Sum-rule bounds on the polarizability of H₃CMg⁺

H₃CMg⁺ has C–Mg in that order along the threefold axis z, and one H in the yz plane. It has C–H = 1.10 Å, C–Mg = 2.10 Å and ∠HCMg = 106°. Ĥ is the Coulomb Hamiltonian of 8 electrons (12 more are frozen) in 8 orbitals: 5a₁² 2e⁴ 6a₁² of Hartree–Fock (RHF) in aug-cc-pVDZ, and the 4 virtual combinations spanning their coupled response to an electric field along x. Its rounded integrals define a finite-basis problem, not the continuum one. Energies are in Eh, with totals counted from E(RHF) = −238.956 Eh. The Fock levels are 5a₁ −1.083 (55% on C), 2e −0.724 (57% on C), 6a₁ −0.548 (57% on C), v₁ −0.099 (97% on Mg), v₂ 0.046, v₃ 0.136 and v₄ 0.286. Percentages are uncertified weights of orbitals on sets of like atoms and, below, of vectors in excitations i → a of the RHF determinant (only the largest are listed).

ψ is the lowest of 900 ¹A′ states (in Cs). An excited state n, at ω above it, has strength s = |⟨n|X|ψ⟩|², where X sums the electrons' coordinates. Bound α_xx = 2Σs/ω in atomic units, from the sums m_k = Σsωᵏ, which are expectation values in ψ, and a sharp floor under ω. Bounds are rounded outwards. Widths are taken from the printed bounds; other table entries, intermediate steps and diagnostics use unrounded values.

X takes ψ into 864 excited ¹A″ states, as 39% 6a₁ → v₁, 34% 2e → v₂ and 19% 2e → v₃. The lowest (96% 6a₁ → v₁) has ω ≥ Δ = 0.241. Both ψ and Δ come from an untimed diagonalization, and are then verified. The sums are m₀ = 5.81591, m₁ = 2.66961, m₂ = 1.39755 and m₃ = 0.823319. Putting every ω at Δ gives Unsöld's α_xx ≤ 2m₀/Δ = 11.632/0.241 ≈ 48.3. The mean is a₁ = m₁/m₀ = 0.45902, so by convexity α_xx ≥ 11.632/0.45902 ≈ 25.3. With the variance b₁² = m₂/m₀ − a₁² ≈ 0.02960, the worst case is a 2×2 matrix with elements a₁, b₁ and a* that has one level at Δ. That needs a* = 0.241 + 0.02960/(0.45902 − 0.241) ≈ 0.3768, so α_xx ≤ 11.632/(0.45902 − 0.02960/0.3768) ≈ 30.6. From m₃ the true element is a₂ ≈ 0.5971, and 11.632/(0.45902 − 0.02960/0.5971) ≈ 28.4 is a lower bound again. In general the sums through m_2k fix k Lanczos steps, and α_xx = 2m₀/(a₁ − b₁²/(a₂ − b₂²/…)). As the derivatives of 1/ω alternate in sign, this is too low when cut off after a_k (Gauss), and too high when closed by the a* that puts a pole at Δ (Radau):
k | a_k | b_k | a* | α_xx ≥ | ≤ | width/middle
1 | 0.4590 | 0.1720 | 0.3768 | 25.3 | 30.6 | 19%
2 | 0.5971 | 0.4017 | 0.9731 | 28.4 | 29.8 | 4.8%
3 | 1.234 | 0.5257 | 1.300 | 29.40 | 29.71 | 1.0%
4 | 1.743 | 0.6825 | 1.293 | 29.611 | 29.680 | 0.23%
5 | 1.965 | 0.9187 | 1.496 | 29.651 | 29.673 | 0.074%
6 | 2.299 | 1.070 | 1.668 | 29.6630 | 29.6703 | 0.025%

The 6 steps take 5 ms. At k = 2, Gauss puts the rounded strengths 3.991 at 0.343 and 1.825 at 0.713, and Radau 1.883 at 0.241, 3.848 at 0.548 and 0.085 at 1.240. The uncertified spectrum's main lines are 1.79 at 0.242 (96% 6a₁ → v₁), 1.69 at 0.479 (92% 2e → v₂) and 1.91 at 0.574 (86% 2e → v₃). Radau's pole at Δ gives 52% of its bound, and the real level 50% of α_xx. The upper side has 9.1% of the unrounded slack. The oscillator strengths sum to 2m₁ = 5.34, against 8 active electrons.

For comparison, coupled Hartree–Fock with all electrons and all of aug-cc-pVDZ gives α_xx = 28.6 (uncertified). At a frequency ν < 0.241, 2/ω becomes 1/(ω − ν) + 1/(ω + ν). At k = 6, the ν² coefficient of α_xx lies in [305.1, 306.7], and α_xx(ν) in:
ν | k = 1 | k = 2 | k = 6
0.072 | [25.9, 32.6] | [29.5, 31.6] | [31.376, 31.394]
0.14 | [27.9, 40.8] | [33.2, 38.8] | [38.17, 38.29]
0.22 | [32.8, 125.1] | [45.2, 110.7] | [98.7, 106.1]

Changing C–Mg from 2.10 Å, with new orbitals:
C–Mg | Δ | m₀ | a₁ | b₁ | α_xx at k = 1 | at k = 6
1.80 Å | 0.261 | 5.527 | 0.4805 | 0.158 | [23.0, 26.7] | [25.8632, 25.8689]
2.50 Å | 0.219 | 6.291 | 0.4333 | 0.193 | [29.0, 37.2] | [36.2304, 36.2374]
2.80 Å | 0.207 | 6.676 | 0.4179 | 0.206 | [31.9, 42.6] | [41.5416, 41.5513]
3.40 Å | 0.192 | 7.382 | 0.3975 | 0.224 | [37.1, 52.3] | [51.301, 51.316]

So α_xx rises at each step from 1.80 Å to 3.40 Å.